CF₃ torsion in (trifluoromethyl)phosphine: the A–E splitting

The CF₃ group of (trifluoromethyl)phosphine (SMILES FC(F)(F)P) turns about its C–P bond. In cm⁻¹, on 2π-periodic functions,

H = −4.41 d²/dφ² + V, V = 818(1 − cos 3φ)/2 − 7(1 − cos 6φ)/2.

V was fitted to MP2/def2-TZVPP energies along a relaxed scan, and F = 4.41 comes from the reduced moment of inertia; the rounded numbers define H.

H mixes the waves exp(imφ) only within a class of m modulo 3. Let E_A and E_E be the lowest levels for m ≡ 0 and m ≡ 1, and bound δ = E_E − E_A. All claims are about this model, not about experiment.

Bounds, including derived ones, are rounded outwards (lower ones down, upper ones up). Widths, ratios and the difference of two Ritz values come from the printed numbers.

With c = cos 3φ, V = 402 − 409c + 7c² ≥ 0. The positive function exp(bc) has local energy Hψ/ψ = V + 39.69(bc − b²(1 − c²)). At b = 2.1 that is 226.9671 − 325.651c + 182.0329c², least at c = 0.894, so by Barta's inequality both levels are at least 81.32.

In plane waves the diagonal is 4.41m² + 405.5, and m is coupled to m ± 3 by −204.5 and to m ± 6 by 1.75. For E_E keep the 5 waves m = −5, −2, 1, 4, 7, whose diagonal entries are 515.75, 423.14, 409.91, 476.06, 621.59. The lowest eigenvector of this block is about (0.269, 0.561, 0.637, 0.426, 0.163), and gives E_E ≤ 94.2.

Since V ≥ 0 and E_E ≤ 94.2, on the omitted waves H − E_E is at least the diagonal matrix 4.41m² − 94.2, which is 188.04 at m = −8, 346.8 at m = 10, 439.41 at m = −11 and 651.09 at m = 13, and larger beyond. Eliminating them (a Schur complement) therefore takes at most Σₘ H_am H_mb/(4.41m² − 94.2) from the block, as a matrix in a and b. The corners lose 204.5²/188.04 + 1.75²/439.41 = 222.41 at m = −5 and 204.5²/346.8 + 1.75²/651.09 = 120.59 at m = 7; the off-diagonal entries beside them lose −1.90 and −1.03, and the diagonal loses 0.0163 at m = −2 and 0.00883 at m = 4. With 60.9 subtracted from its diagonal, the lowered block has the positive pivots 232.4, 185.6, 127.1, 92.15, 3.0. So E_E ≥ 60.9.

Keeping more waves of least |m| in each class gives (fewer than 3 do not bound δ, and are left out):

waves | E_A | E_E | δ | width/final δ | time
3 | [−1454, 137] | ≤ 139.7 | no bound | – | 5 ms
5 | [73.5, 92.8] | [60.9, 94.2] | [−32, 21] | 2200000 | 20 ms
7 | [85.86, 86.69] | [85.5, 87.0] | [−1.2, 1.2] | 99000 | 30 ms
9 | [86.220, 86.244] | [86.213, 86.257] | [−0.031, 0.037] | 2800 | 50 ms
11 | [86.22767, 86.22803] | [86.22758, 86.22837] | [−0.0005, 0.0007] | 49 | 60 ms
13 | [86.2277576, 86.2277607] | [86.2277809, 86.2277889] | [2.0×10⁻⁵, 3.2×10⁻⁵] | 0.49 | 90 ms
15 | [86.227758199, 86.227758215] | [86.227782443, 86.227782491] | [2.4228×10⁻⁵, 2.4292×10⁻⁵] | 0.0026 | 100 ms
17 | [86.22775820152, 86.22775820158] | [86.22778245040, 86.22778245058] | [2.424882×10⁻⁵, 2.424906×10⁻⁵] | 9.9×10⁻⁶ | 100 ms

With 3 waves the omitted floor, 110.25 at |m| = 5, is not above the rounded upper bound 139.7, so E_E has no Schur bound. Barta's bound misses E_A by 4.9, or 200000 times δ, and the Schur bound overtakes it with 7 waves. The two levels' brackets separate with 13 waves. The difference of two Ritz values is no bound: with 11 waves it is 0.00034. For (trifluoromethyl)phosphine the splitting is 726.96 to 726.97 kHz, 5.50×10⁻⁶ of the free rotor's value 4.41 cm⁻¹.

Changing one thing at a time:

change | waves | E_A | δ | lower end/2.424882×10⁻⁵
cos 6φ term dropped | 17 | [87.536, 87.537] | [2.26845×10⁻⁵, 2.26851×10⁻⁵] | 0.935
coefficient 818 lowered to 700 | 17 | [79.382, 79.383] | [8.397×10⁻⁵, 8.398×10⁻⁵] | 3.46
coefficient 818 raised to 940 | 19 | [92.792, 92.793] | [7.291×10⁻⁶, 7.292×10⁻⁶] | 0.301

Without the term in cos 6φ H is Mathieu's operator with q = 818/39.69 ≈ 20.6097. The deep-well formula 238.14·√(2/π)·q^(3/4)·exp(−4√q) gives 2.387×10⁻⁵, which is 1.05 times the certified 2.26845×10⁻⁵.

Gaps and ratios use the printed bounds unless stated. Intermediate decimals and uncertified values are each rounded from full precision. The final splitting is the row with 17 waves.